Weighted clusters for a compass-type model on a partly bond-decorated hyperhoneycomb lattice, K = (−1, −1)

Spins 1/2 with Pauli matrices σ = (X, Y, Z) sit on the infinite hyperhoneycomb lattice with an extra site on each bond of one kind. Its 3D cell has six sites (A1 to A4, B1, B2), and A4(0,0,1) is A4 shifted by (0,0,1) cells. Each cell's eight bonds form two symmetry classes:
class 1, K₁ = −1: x-bonds A1–B1, A2–B2; y-bonds A3–B1, A4–B2 (making three-site paths)
class 2, K₂ = −1: x-bonds A3–A4(0,0,1), A3–A4(−1,0,1); y-bonds A1–A2, A1–A2(0,1,0) (original bonds, making chains)
H = Σ K σᵞᵢσᵞⱼ counts each bond once. Here γ is the bond's own axis. Bound the ground-state energy per site, e.

Bounds are rounded outwards (lower ones down, upper ones up), and a tiny safety margin can shift even round values. Gaps and percentages come from the printed numbers.

Let k₁, k₂ be the means of ⟨σᵞσᵞ⟩ over each class. Then e = −(2/3)k₁ − (2/3)k₂. A symmetry that permutes the bonds' axes permutes X, Y and Z with them, by a rotation that includes time reversal if the permutation is odd. A site's half of its bonds splits by axis into anticommuting sums, with norms (0.5, 1) at A1 and (0.5, 0.5) at B1. Their squares add, so e ≥ −(2/3)√(0.5² + 1²) − (1/3)√(0.5² + 0.5²) ≥ −0.9811.

Any state bounds e from above. These repeat a unit along the given cell vectors, perhaps with commuting or disjoint gates on top, so that interval arithmetic can evaluate them on the infinite lattice.
optimized unit | repeated by | e ≤
six unentangled spins | (1,0,0) (0,1,0) (0,0,1) | −0.75 + 10⁻⁶
six spins with 8 commuting gates exp(−iθSᶻSᶻ), one a bond, in local axes | (1,0,0) (0,1,0) (0,0,1) | −0.8230
one 16-site and one 8-site cluster | (2,1,−1) (1,−1,0) (0,1,1) | −0.8252
one 15-site and one 9-site cluster joined by three 4-site, two 3-site and one 2-site gate | (2,1,−2) (1,1,0) (1,−1,0) | −0.8296

For Anderson's cluster bound, spread one cell's total couplings, −4 for k₁ and −4 for k₂, over the matching terms in a cluster, to make an operator W. Averaged over its symmetry copies, ⟨W⟩ = 6e in the ground state, so e ≥ λ/6 for its lowest eigenvalue λ. The weights can be tuned, and other terms added with weights that cancel over equivalent places, since neither changes that average. These are six of 45 clusters tried with tuned weights, each the best trade-off of bound and simplicity in its size range, except V, picked as a weaker contrast:
I, a class-2 bond with three of its four neighbours: A3, A4(0,0,1), B1, B2(0,0,1), A3(1,0,0)
II, A1 with its three neighbours and three further sites: A1, B1, A3, A2, A2(0,1,0), B2, B2(0,1,0)
III, a class-2 bond with its four neighbours and two further sites: A3, A4(0,0,1), B1, B2(0,0,1), A3(1,0,0), A4(−1,0,1), B1(1,0,0), B2(−1,0,1)
IV, A1 with its three neighbours and seven further sites: A1, B1, A3, A2, A2(0,1,0), B2, B2(0,1,0), A1(0,1,0), A1(0,−1,0), B1(0,1,0), B1(0,−1,0)
V, B1 with its two neighbours and eight further sites: B1, A1, A3, A2, A2(0,1,0), A4(0,0,1), A4(−1,0,1), A1(0,1,0), A1(0,−1,0), A3(1,0,0), A3(−1,0,0)
VI, A1 with its three neighbours and nine further sites: A1, B1, A3, A2, A2(0,1,0), B2, B2(0,1,0), A1(0,1,0), A1(0,−1,0), A4(0,0,1), A4(−1,0,1), B1(0,1,0), B1(0,−1,0)

The table has certified lower bounds on e, with the number of free weights in brackets. The gap is from a row's best bound to the best trial state's energy, relative to that energy's magnitude, 0.8296.
cluster | sites | bonds by class | equal weights | tuned weights | added pair terms | added four-site terms | gap | seconds
I | 5 | 2+2 | −0.9107 | −0.8889 (2) | −0.8889 (12) | −0.8889 (24) | 7.1% | 0.1
II | 7 | 4+2 | −0.9331 | −0.8752 (2) | −0.8752 (10) | −0.8752 (16) | 5.5% | 0.2
III | 8 | 4+3 | −0.8902 | −0.8711 (2) | −0.8711 (18) | not run | 5.0% | 0.2
IV | 11 | 6+4 | −0.9053 | −0.8582 (4) | −0.8582 (40) | not run | 3.4% | 2
V | 11 | 2+8 | −1.0001 | −0.9107 (1) | −0.8642 (6) | not run | 4.2% | 0.8
VI | 13 | 6+6 | −0.9126 | −0.8578 (5) | −0.8493 (53) | not run | 2.4% | 38
On VI, tuned weights close 66% of the gap from −0.9126 and added pair terms 10%.

Number the sites of IV from 1 to 11. Each row's terms share its weight evenly.
for | terms | equal weight | mean in a ground state of that W | tuned weight
k₁ | 1–2 | −2/3 | 0.280 | −1.5
k₁ | 2–3 | −2/3 | 0.954 | −0.1
k₁ | 4–6, 5–7 | −4/3 | 0.404 | −1.9
k₁ | 8–10, 9–11 | −4/3 | 0.616 | −0.5
k₂ | 1–4, 1–5 | −2 | 0.869 | −2.8
k₂ | 4–9, 5–8 | −2 | 0.755 | −1.2
Equal weights let k₁ be 0.280 on 1–2 but 0.954 on the equivalent 2–3. Tuning gives these two terms the weights −1.5 and −0.10, and both means become 0.595 in a mixture of the tuned W's lowest states. With these rounded weights, interval Cholesky factorization proves W ≥ −5.1505, so e ≥ −0.8585. The table's −0.8582 comes from a separate certificate, with the weights tuned to seven decimals.

The best lower bound is the table's entry for VI with added pair terms, whose certificate isn't printed. So −0.8493 ≤ e ≤ −0.8296, which is 0.0796 to 0.0993 below the unentangled state's −0.75. Diagonalizing 12 sites with periods (1,1,0) (1,0,−1) (1,−1,0) gives an uncertified −0.8473.
uncertified mean | optimum of cluster VI | best trial state | difference × coefficient in e
k₁ | 0.5314 | 0.4671 | 0.0429
k₂ | 0.7425 | 0.7775 | −0.0233
The last column adds up to 0.0196, which differs from cluster VI's gap of 0.0197 owing to rounding.

Retuning cluster IV, without added terms, at other values of K₂ gives these bounds, beside its uncertified means:
K₂ | e ≥ | k₁ | k₂
−1.75 | −1.2673 | 0.32 | 0.90
−1.5 | −1.1200 | 0.39 | 0.86
−1.25 | −0.9818 | 0.48 | 0.79
−0.75 | −0.7496 | 0.66 | 0.62
−0.5 | −0.6506 | 0.69 | 0.57
0 | −0.4715 | 0.71 | −0.002
Used as a trial state at another K₂, the original ground state has energy e + ((2/3)k₂)(K₂ + 1), which can't be below that row's bound. Since e ≤ −0.8296, K₂ = 0 gives k₂ ≥ (−0.4715 + 0.8296)/(2/3) ≥ 0.537 and K₂ = −1.5 gives k₂ ≤ (−1.1200 + 0.8296)/(−1/3) ≤ 0.872.